Classical Heisenberg spins on the stuffed honeycomb lattice, with J₁, J₁′, J₂, J₃ and J₃′

The infinite stuffed honeycomb lattice consists of the integer points (x, y), of type A where x − y is divisible by 3 and B elsewhere, with metric R² = x² + xy + y². Each site has a classical unit vector S in three dimensions, and H = Σ J Sᵢ·Sⱼ, counting each pair once, with couplings labelled by symmetry class.

class | R² | example | pairs per site
1 | 1 | (0,0) to (1,0), A–B | 2
1′ | 1 | (1,0) to (0,1), B–B | 1
2 | 3 | (2,0) to (0,1), B–B | 2
3 | 4 | (0,0) to (2,0), A–B | 2
3′ | 4 | (−1,0) to (1,0), B–B | 1

Bound the ground-state energy per site, E₀, for (J₁, J₁′, J₂, J₃, J₃′) = (8, 4, 2, −1, 2), (20, 17, −3, −1, 4), (−5, −5, 2, 3, 2) and (5, 3, 3, −1, 1).

Decimal bounds are rounded outwards (lower ones down, upper ones up). Gaps come from the printed bounds.

The Luttinger–Tisza method relaxes |S| = 1 on every site to ⟨|S|²⟩ = 1 on average. The energy is then a quadratic form in Fourier modes, so E₀ ≥ min λ(k), where λ is the lowest eigenvalue of Λ = ½ Σ J e^(ik·r), summed over the separations r from one sublattice to another. Here k·r = ux + vy, and the sublattices are those of (0,0), (0,1) and (1,0). The nonzero upper entries are
Λ₁₂ = (1/2)J₁(e^(i(u−v)) + e^(iv) + e^(−iu)) + (1/2)J₃(e^(2iu) + e^(−2iv) + e^(i(−2u+2v)))
Λ₁₃ = (1/2)J₁(e^(iu) + e^(−iv) + e^(i(−u+v))) + (1/2)J₃(e^(i(2u−2v)) + e^(2iv) + e^(−2iu))
Λ₂₂ = Λ₃₃ = J₂(cos(2u−v) + cos(u+v) + cos(u−2v))
Λ₂₃ = (1/2)J₁′(e^(i(u−v)) + e^(iv) + e^(−iu)) + (1/2)J₃′(e^(2iu) + e^(−2iv) + e^(i(−2u+2v)))

Symmetric points of the zone, with some exact eigenvalues, are:
k₁ = (0°, 0°): (6J₂ − 3J₁′ − 3J₃′)/2, and two more
k₂ = (120°, 0°): −3J₂/2 (×2), 0
k₃ = (120°, 60°): (J₁′ − 2J₂ − 3J₃′)/2, and two more

For (8, 4, 2, −1, 2), in terms of each class's mean C = ⟨Sᵢ·Sⱼ⟩, the energy per site is E = 16C₁ + 4C₁′ + 4C₂ − 2C₃ + 2C₃′ ≥ −28. A squared sum of the spins a, b, c, … of a cluster is never negative, and averaging it over the cluster's symmetry images constrains these means. Brackets give the classes of its pairs. Elaborate squares can do better than simple ones, but are listed only where they match the best bound from λ.
On the equilateral triangle a (0,0), b (2,0), c (0,2) [ab, ac in class 3; bc in 3′], ⟨|2a − b − c|²⟩ = 6 − 8C₃ + 2C₃′, so L₁ = 3 − 4C₃ + C₃′ ≥ 0.
On the 5-site cluster a (1,−1), b (0,0), c (1,0), d (2,0), e (0,1) [ab, bc, be in 1; ac, cd, ce in 1′; ad, ae, de in 2; bd in 3], ⟨|a + 2b + c − d + e|²⟩ = 8 + 12C₁ + 2C₁′ − 2C₂ − 4C₃, so L₂ = 4 + 6C₁ + C₁′ − C₂ − 2C₃ ≥ 0.
On a (1,0), b (2,0), c (0,1), d (1,1), e (0,2) [ad, bd, cd, de in 1; ab, ac, ce in 1′; ae, bc in 2; be in 3′], ⟨|a + b + c + 2d + e|²⟩ = 8 + 16C₁ + 6C₁′ + 4C₂ + 2C₃′, so L₃ = 4 + 8C₁ + 3C₁′ + 2C₂ + C₃′ ≥ 0.
On a (0,0), b (1,0), c (2,0), d (0,1), e (0,2) [ab, ad in 1; bc, bd, de in 1′; be, cd in 2; ac, ae in 3; ce in 3′], ⟨|2a + b − c + d − e|²⟩ = 8 + 8C₁ − 2C₁′ − 4C₂ − 8C₃ + 2C₃′, so L₄ = 4 + 4C₁ − C₁′ − 2C₂ − 4C₃ + C₃′ ≥ 0.
On a (1,−1), b (−1,0), c (0,0), d (1,0), e (0,1) [ac, bc, cd, ce in 1; ad, de in 1′; ab, ae, be in 2; bd in 3′], ⟨|a + b + 2c + d + e|²⟩ = 8 + 16C₁ + 4C₁′ + 6C₂ + 2C₃′, so L₅ = 4 + 8C₁ + 2C₁′ + 3C₂ + C₃′ ≥ 0. So E + 46/5 = (1/5)L₁ + (7/20)L₂ + (17/40)L₃ + (1/8)L₄ + (5/4)L₅ ≥ 0.
In floating point, λ = −9.1358, −3, −8.2942 at the symmetric points. The least found is −9.3716, at k = (26.9°, −26.9°). That is weaker than the bound so far. The eigenvector there would need |S|² = (1.9550, 0.5225, 0.5225) on the sublattices.
Lyons and Kaplan fix ⟨|S|²⟩ on each type of site, so a shift of Λ’s diagonal that sums to zero costs unit spins nothing. Adding 117/25 on A and −117/50 on B lifts the least λ to −8.1641, at k = (46.5°, −46.5°). A grid of N steps along each reciprocal period misses at most B(2π/N)²/8, where B sums bounds on Λ's second derivatives in those phases. With B = 24, the grid N = 8192 (refined only where needed, in interval arithmetic) has the least λ = −8.1641, and so proves E₀ ≥ −8.1642, in 0.1 s.
Coplanar spins at azimuth k·r + φ on the site at r (one φ for each sublattice), with k = (46.5°, −46.5°), φ = (0°, −144.4°, 144.4°), all at polar angle 90° (as whenever none is given), have C = (−0.44668, −0.00040, −0.17360, 0.70575, 0.54514) and E ≤ −8.1641. So −8.1642 ≤ E₀ ≤ −8.1641. Relative to the size of the upper bound, the gaps were 243% (bonds), 13% (squares) and 0.0012% (Lyons–Kaplan, all from the grid and rounding).

For (20, 17, −3, −1, 4), E = 40C₁ + 17C₁′ − 6C₂ − 2C₃ + 4C₃′ ≥ −69.
On (−1,0), (0,0), (1,0) [ab, bc in 1; ac in 3′], L₆ = ⟨|a + b + c|²⟩ = 3 + 4C₁ + 2C₃′ ≥ 0.
On a (0,0), b (1,0), c (2,0), d (0,1) [ab, ad in 1; bc, bd in 1′; cd in 2; ac in 3], L₇ = ⟨|a + b − c + 2d|²⟩ = 7 + 6C₁ + 2C₁′ − 4C₂ − 2C₃ ≥ 0.
On the rhombus a (0,0), b (1,0), c (−1,1), d (0,1) [ab, ac, ad in 1; bd, cd in 1′; bc in 2], L₈ = ⟨|a + b + c + 2d|²⟩ = 7 + 8C₁ + 8C₁′ + 2C₂ ≥ 0. So E + 36 = (11/3)L₃ + (1/6)L₆ + L₇ + (1/2)L₈ + (31/3)(1 − C₂) ≥ 0.
Here λ = −81/2, 0, −16.0154 at the symmetric points. The least found is −81/2, at k₁. That is weaker than the bound so far. The eigenvector at (0°, 0°) would need |S|² = (0, 3/2, 3/2) on the sublattices.
Adding −49/5 on A and 49/10 on B lifts the least λ to −178/5, at k₁. With B = 50, the grid N = 8192 has the least λ = −178/5, and so proves E₀ ≥ −35.6001.
Coplanar spins with k = (0°, 0°), φ = (0°, −116.9°, 116.9°) have C = (−0.452435, −0.590606, 1, −0.452435, −0.590606) and E ≤ −35.5952. So −35.6001 ≤ E₀ ≤ −35.5952. The gaps were 94% (bonds), 1.1% (squares) and 0.014% (Lyons–Kaplan).

For (−5, −5, 2, 3, 2), E = −10C₁ − 5C₁′ + 4C₂ + 6C₃ + 2C₃′ ≥ −27.
On the centred triangle a (1,−1), b (−1,0), c (0,0), d (0,1) [ac, bc, cd in 1; ab, ad, bd in 2], L₉ = ⟨|a + b − 2c + d|²⟩ = 7 − 12C₁ + 6C₂ ≥ 0.
On the centred triangle a (1,−1), b (1,0), c (2,0), d (0,1) [ab, bc, bd in 1′; ac, ad, cd in 2], L₁₀ = ⟨|a − 2b + c + d|²⟩ = 7 − 12C₁′ + 6C₂ ≥ 0.
On the sites of L₉, ⟨|a + b − c + d|²⟩ = 4 − 6C₁ + 6C₂, so L₁₁ = 2 − 3C₁ + 3C₂ ≥ 0.
On (0,0), (1,0), (2,0) [ab in 1; bc in 1′; ac in 3], L₁₂ = ⟨|a − b + c|²⟩ = 3 − 2C₁ − 2C₁′ + 2C₃ ≥ 0.
On a (0,0), b (1,0), c (2,0), d (0,2) [ab in 1; bc in 1′; bd in 2; ac, ad in 3; cd in 3′], ⟨|a − b + c + d|²⟩ = 4 − 2C₁ − 2C₁′ − 2C₂ + 4C₃ + 2C₃′, so L₁₃ = 2 − C₁ − C₁′ − C₂ + 2C₃ + C₃′ ≥ 0. So E + 23/2 = (1/12)L₉ + (1/12)L₁₀ + (5/3)L₁₁ + L₁₂ + 2L₁₃ ≥ 0.
Here λ = −3.5584, −3, −8.3030 at the symmetric points. The least found is −10.3436, at k = (44.5°, −44.5°). With B = 28, the grids N = 8, 64, 8192 have the least λ = −10.3413, −10.3413, −10.34358, and so prove E₀ ≥ −12.6, −10.376, −10.3436.
Adding 3/10 on A and −3/20 on B lifts the least λ to −10.3400, at k = (44.6°, −44.6°). With B = 28, the grid N = 8192 has the least λ = −10.33999, and so proves E₀ ≥ −10.3400, in 0.1 s.
Coplanar spins with k = (44.6°, −44.6°), φ = (0°, 4.1°, −4.1°) have C = (0.48775, 0.45521, −0.12810, −0.37006, −0.22683) and E ≤ −10.3399. So −10.3400 ≤ E₀ ≤ −10.3399. The gaps were 161% (bonds), 11% (squares), 0.036% (Luttinger–Tisza) and 0.00097% (Lyons–Kaplan, all from the grid and rounding).

For (5, 3, 3, −1, 1), E = 10C₁ + 3C₁′ + 6C₂ − 2C₃ + C₃′ ≥ −22.
On the rectangle a (0,−1), b (−1,0), c (1,0), d (0,1) [ab, cd in 1′; ac, bd in 2; ad, bc in 3′], ⟨|a − b + c − d|²⟩ = 4 − 4C₁′ + 4C₂ − 4C₃′, so L₁₄ = 1 − C₁′ + C₂ − C₃′ ≥ 0.
On the sites of L₅, ⟨|2a + b + 2c + d + 2e|²⟩ = 14 + 24C₁ + 8C₁′ + 16C₂ + 2C₃′, so L₁₅ = 7 + 12C₁ + 4C₁′ + 8C₂ + C₃′ ≥ 0. So E + 22/3 = (5/12)L₁ + (1/6)L₂ + (1/6)L₁₄ + (3/4)L₁₅ ≥ 0.
Here λ = −3.8248, −9/2, −7.3523 at the symmetric points. The least found is −7.3523, at k₃. That is weaker than the bound so far. The eigenvector at (120°, 60°) would need |S|² = (1.12, 0.94, 0.94) on the sublattices.
Adding 2/3 on A and −1/3 on B lifts the least λ to −22/3, at k₃.
Collinear spins with k = (180°, 180°), φ = (0°, 0°, 0°) have C = (−1/3, −1/3, −1/3, 1, 1) and E = −22/3. So E₀ = −22/3. The gaps were 200% (bonds) and 0 (squares).